Certifying the spin gap of a C₁₂H₁₀ dianion with one square and one pentagon in the Hubbard model

The neutral parent is C₁₂H₁₀, with the SMILES [CH2]C(=C)C=C1C=C2C=CC2=C1[CH2]. Its 12 carbons, numbered in that order, have one π orbital each, and the 13 bonds are 1–2–3, 4–5–…–12, 2–4, 5–11 and 7–10. The Hamiltonian is H = −t Σ hᵢⱼ + U Σ nᵢ↑nᵢ↓, where hᵢⱼ = Σσ (c†ᵢσ cⱼσ + h.c.) hops along a bond. Here t = 1 and U = 3, so energies are in units of t.

For 14 π electrons in this finite lattice model, E(S) is the lowest energy with total spin S. Which spin lies lowest, and by how much?

Bounds are rounded outwards (lower ones down, upper ones up). Gaps and ratios come from the rounded numbers.

The Hückel levels are −2.4829, −1.8812, −1.4254, −1.0422, −0.3600, 0 (twice), 0.3849, 0.8055, 1.6079, 2.1084 and 2.2849, so 14 free electrons close a shell below a gap of 0.3849. The table has the first four of the six possible spins.

S | multiplets | free electrons | E(S) ≤ (Lanczos vector)
0 | 169,884 | −14.38 | −3.694
1 | 283,140 | −14.00 | −3.766
2 | 141,570 | −13.19 | −3.412
3 | 30,030 | −11.23 | −2.302

The trial states suggest Δ = E(0) − E(1) ≈ 0.072, but a positive lower bound on Δ needs a lower bound on E(0) above −3.766. We minimize ⟨H⟩ over moments for which ⟨A†B⟩ is a positive semidefinite matrix, and verify the dual solution in interval arithmetic. The sector enters as ⟨A†Z⟩ = 0 for Z = Σnᵢ − 14 and the total Sᶻ − S and S⁺, which annihilate a multiplet's top state. Moments are averaged over the symmetry (1↔3). Rung 0 draws A and B from 1, cᵢσ, nᵢ, nᵢ↑nᵢ↓, cᵢ↑cᵢ↓ and the spins Sᵢ, and each later rung adds a family, all together with adjoints, spin-rotated images and i ↔ j.

rung | added | moments | seconds | E(0) ≥ | E(1) ≥ | Δ ≥ | Δ ≤
0 | – | 413 and 758 | 1.1 | −8.383 | −7.999 | −4.617 | 4.305
1 | nᵢ↓cᵢ↑ on the 12 atoms | 580 and 1092 | 1.7 | −5.011 | −4.809 | −1.245 | 1.115
2 | Sᶻᵢcⱼ↑ + S⁻ᵢcⱼ↓ on the 13 bonds | 1266 and 2516 | 12 | −4.366 | −4.255 | −0.600 | 0.561
3 | c†ᵢσ cⱼσ′ and cᵢσ cⱼσ′ on the 13 bonds | 1991 and 4454 | 53 | −4.331 | −4.226 | −0.565 | 0.532

No rung proves Δ > 0: the last leaves 0.637 between the bounds on E(0), which is 8.8 times the expected gap. The differences of each rung's two lower bounds, −0.202, −0.111 and −0.105 from rung 1 on, are only estimates, and rungs 1, 2 and 3 have the sign opposite to the trial states'.

Fixing Sᶻ = 0 alone could never prove this order, since the triplet has such a component too. At rung 1 the bound with no condition on the spin is −5.011, against −5.011 for S = 0.

Some uncertified moments at rung 3, beside the symmetry-averaged trial states', are:

moment | S = 0, optimum | S = 0, trial | S = 1, optimum | S = 1, trial
⟨Sᶻ₁⟩ | 0.000 | 0.000 | 0.246 | 0.347
⟨Sᶻ₂⟩ | 0.000 | 0.000 | −0.031 | −0.086
⟨Sᶻ₄⟩ | 0.000 | 0.000 | 0.103 | 0.149
⟨Sᶻ₅⟩ | 0.000 | 0.000 | 0.025 | 0.021
⟨Sᶻ₆⟩ | 0.000 | 0.000 | 0.059 | 0.019
⟨Sᶻ₇⟩ | 0.000 | 0.000 | 0.067 | 0.102
⟨Sᶻ₈⟩ | 0.000 | 0.000 | 0.044 | −0.043
⟨Sᶻ₉⟩ | 0.000 | 0.000 | 0.105 | 0.124
⟨h₁₂⟩ | 1.059 | 1.048 | 1.027 | 1.009
⟨h₂₄⟩ | 0.931 | 0.883 | 0.963 | 0.963
⟨h₄₅⟩ | 1.053 | 1.209 | 1.035 | 1.034
⟨h₅₆⟩ | 1.047 | 0.896 | 1.031 | 1.073
⟨h₅,₁₁⟩ | 0.790 | 0.739 | 0.813 | 0.746
⟨h₆₇⟩ | 1.084 | 1.275 | 1.078 | 1.139
⟨h₇₈⟩ | 0.824 | 0.589 | 0.839 | 0.688
⟨h₇,₁₀⟩ | 0.794 | 0.826 | 0.781 | 0.831
electrons per orbital at −0.3600 | 1.838 | 1.758 | 1.816 | 1.874
electrons per orbital at 0.0000 | 1.398 | 1.765 | 1.342 | 1.425
electrons per orbital at 0.3849 | 0.955 | 0.420 | 1.006 | 1.031
electrons per orbital at 0.8055 | 0.297 | 0.258 | 0.382 | 0.236

For other values of U the first rungs give these lower bounds on Δ.

U | E(1) ≤ | E(0) ≤ | difference | rung 1 | rung 2
1 | −10.256 | −10.406 | −0.150 | −0.455 | −0.280
2 | −6.861 | −6.863 | −0.002 | −0.857 | −0.422
4 | −0.916 | −0.817 | 0.099 | −1.565 | −0.747
8 | 8.996 | 9.060 | 0.064 | −2.288 | −1.035
16 | 26.295 | 26.324 | 0.029 | −2.729 | −1.184